The equation of state of the Hubbard model on a chain with triangles, four-rings and four sites per cell

Spin-½ electrons move on an infinite one-dimensional lattice with sites A, B, C and D in each cell. Each cell's bonds, with the far end's cell offset in brackets, are of five types:
  α: A–B, A–D
  β: B–C, C–D
  γ: B–D
  δ: C–C(1)
  ζ: D–B(1)
Coordination numbers are 2 for A, and 4 for B, C and D.

  H = −Σ_bonds t T_ij + Σ_sites U d_i,

with T_ij = Σ_σ (c†_iσ c_jσ + h.c.), n_i = n_i↑ + n_i↓ and d_i = n_i↑ n_i↓. Here t = 1 and U = 12. Let e(n) be the ground-state energy per site at n electrons per site. What do bounds on it prove about the chemical potential, the charge gap at n = 1 and phase separation?

Bounds are rounded outwards (lower ones down, upper ones up), and the lines' intercepts down. Percentages come from the printed numbers.

Lower bounds come from Anderson's argument. In a symmetry-averaged state equivalent terms have equal means, so one cell of H − μ Σ n_i has the same mean as any cluster operator h with the same total coefficient for each type of term. That mean is at least the lowest level of h over all particle numbers, or the sum of these if several clusters share h. The equivalent sites are B ~ D. The coefficients are optimized on the sites A0 B0 C0 D0 (I) and C0 D0 B1 C1 (II), and then on A0 B0 C0 D0 A1 B1 C1 D1, there with T_ij and S_i·S_j allowed on further pairs (S_i the spin at i), in 5 s a point. Sites are named by position, so B1 is site B of cell 1. Upper bounds are from matrix-product states of bond dimension up to 56. The gap between the two is given relative to the energy that the upper bound gains over uncorrelated sites, filled at random so as to minimize just the on-site terms.

At n = 1, with sites numbered from 1 as listed, the coefficients on four sites, at μ = 5.74, round to
  h on I = −2(T_12 + T_14)/2 − 0.65(T_23 + T_34)/2 − T_24 + 12 d_1 + 12.61(d_2 + d_4)/2 − 0.03 d_3 − 5.74 n_1 − 7.96(n_2 + n_4)/2 − 0.02 n_3.
  h on II = −1.35(T_12 + T_34)/2 − T_14 − T_23 + 11.39(d_2 + d_3)/2 + 12.03(d_1 + d_4)/2 − 3.52(n_2 + n_3)/2 − 5.72(n_1 + n_4)/2.
With 0, 1, 2, … electrons the lowest levels are about 0.00, −6.84, −12.06, −14.573, −14.573, −14.577, −12.82, −9.50, −2.86 on I; 0.00, −4.18, −7.50, −9.36, −10.607, −8.03, −4.96, −0.38, 4.94 on II. The proved minima give e ≥ [−14.5770 − 10.6071 + 5.74 × 4]/4 ≥ −0.557. A separate certificate, not shown, has less rounded coefficients, and its own minima over all particle numbers give −0.556.

The table's other lower bounds, including all those on 8 sites, come from separate certificates that are not shown. Unless stated otherwise, what follows uses the better lower bound in each row. Each certificate holds at every density, as a line of slope μ below e(n).
n | lower bound, 4 sites | lower bound, 8 sites | upper bound | uncorrelated sites | gap | the better bound's line
1/8 | −0.464 | −0.464 | −0.433 | 0 | 7.2% | −0.001 − 3.709n
1/4 | −0.892 | −0.842 | −0.758 | 0 | 11% | −0.283 − 2.238n
1/2 | −1.422 | −1.098 | −1.052 | 0 | 4.4% | −0.898 − 0.401n
3/4 | −1.193 | −0.977 | −0.871 | 0 | 12% | −1.808 + 1.108n
1 | −0.556 | −0.388 | −0.302 | 0 | 28% | −6.487 + 6.099n
5/4 | 1.966 | 2.085 | 2.204 | 3.000 | 15% | −12.237 + 11.457n
3/2 | 4.917 | 5.080 | 5.157 | 6.000 | 9.1% | −13.625 + 12.47n
13/8 | 6.587 | 6.678 | 6.757 | 7.500 | 11% | −14.875 + 13.263n
7/4 | 8.342 | 8.380 | 8.436 | 9.000 | 9.9% | −16.001 + 13.932n
Exactly, e(0) = 0 and e(2) = 12.

Since e is convex, its slopes on either side of n lie between those of any chords to a lower and a higher density. The best chords give:
  n = 1/8: μ ≥ (−0.464 − 0)/0.125 ≥ −3.72 and μ ≤ (−0.758 + 0.464)/0.125 ≤ −2.35
  n = 1/4: μ ≥ (−0.842 + 0.433)/0.125 ≥ −3.28 and μ ≤ (−1.052 + 0.842)/0.25 ≤ −0.84
  n = 1/2: μ ≥ (−1.098 + 0.758)/0.25 ≥ −1.36 and μ ≤ (−0.871 + 1.098)/0.25 ≤ 0.91
  n = 3/4: μ ≥ (−0.977 + 1.052)/0.25 ≥ 0.30 and μ ≤ (−0.302 + 0.977)/0.25 ≤ 2.70
  n = 1: μ ≥ (−0.388 + 0.871)/0.25 ≥ 1.93 and μ ≤ (2.204 + 0.388)/0.25 ≤ 10.37
  n = 5/4: μ ≥ (2.085 + 0.302)/0.25 ≥ 9.54 and μ ≤ (5.157 − 2.085)/0.25 ≤ 12.29
  n = 3/2: μ ≥ (5.080 − 2.204)/0.25 ≥ 11.50 and μ ≤ (6.757 − 5.080)/0.125 ≤ 13.42
  n = 13/8: μ ≥ (6.678 − 5.157)/0.125 ≥ 12.16 and μ ≤ (8.436 − 6.678)/0.125 ≤ 14.07
  n = 7/4: μ ≥ (8.380 − 6.757)/0.125 ≥ 12.98 and μ ≤ (12 − 8.380)/0.25 ≤ 14.48
The charge gap at n = 1, the jump of the slope, is at most 10.37 − 1.93 = 8.44. Chords cannot show that it is positive.

If two densities coexist, e is linear between them. That rules out these pairs, and any that enclose them:
  0 and 1/4: mixed with weights 1/2 and 1/2, they have energy at least −0.421, but e(1/8) ≤ −0.433;
  1/8 and 1/2: mixed with weights 2/3 and 1/3, they have energy at least −0.676, but e(1/4) ≤ −0.758;
  1/4 and 3/4: mixed with weights 1/2 and 1/2, they have energy at least −0.910, but e(1/2) ≤ −1.052;
  1/2 and 1: mixed with weights 1/2 and 1/2, they have energy at least −0.743, but e(3/4) ≤ −0.871;
  3/4 and 5/4: mixed with weights 1/2 and 1/2, they have energy at least 0.554, but e(1) ≤ −0.302;
  1 and 3/2: mixed with weights 1/2 and 1/2, they have energy at least 2.346, but e(5/4) ≤ 2.204;
  5/4 and 7/4: mixed with weights 1/2 and 1/2, they have energy at least 5.232, but e(3/2) ≤ 5.157;
  13/8 and 2: mixed with weights 2/3 and 1/3, they have energy at least 8.452, but e(7/4) ≤ 8.436.

At a given μ the density minimizes e − μn. A line a + sn and a trial value Φ of e − μn then require a + (s − μ)n ≤ Φ.
  At μ = 0 the state with n = 1/2 reaches −1.052, so n ≥ (−1.052 + 0.898)/(−0.401) ≥ 0.38 and n ≤ (−1.052 + 1.808)/1.108 ≤ 0.69.
  At μ = 3.5 the state with n = 1 reaches −3.802, so n ≥ (−3.802 + 1.808)/(1.108 − 3.5) ≥ 0.83 and n ≤ (−3.802 + 6.487)/(6.099 − 3.5) ≤ 1.04.
  At μ = 7 the state with n = 1 reaches −7.302, so n ≥ (−7.302 + 1.808)/(1.108 − 7) ≥ 0.93 and n ≤ (−7.302 + 12.237)/(11.457 − 7) ≤ 1.11.
  At μ = 10.5 the state with n = 5/4 reaches −10.921, so n ≥ (−10.921 + 6.487)/(6.099 − 10.5) ≥ 1.00 and n ≤ (−10.921 + 13.625)/(12.47 − 10.5) ≤ 1.38.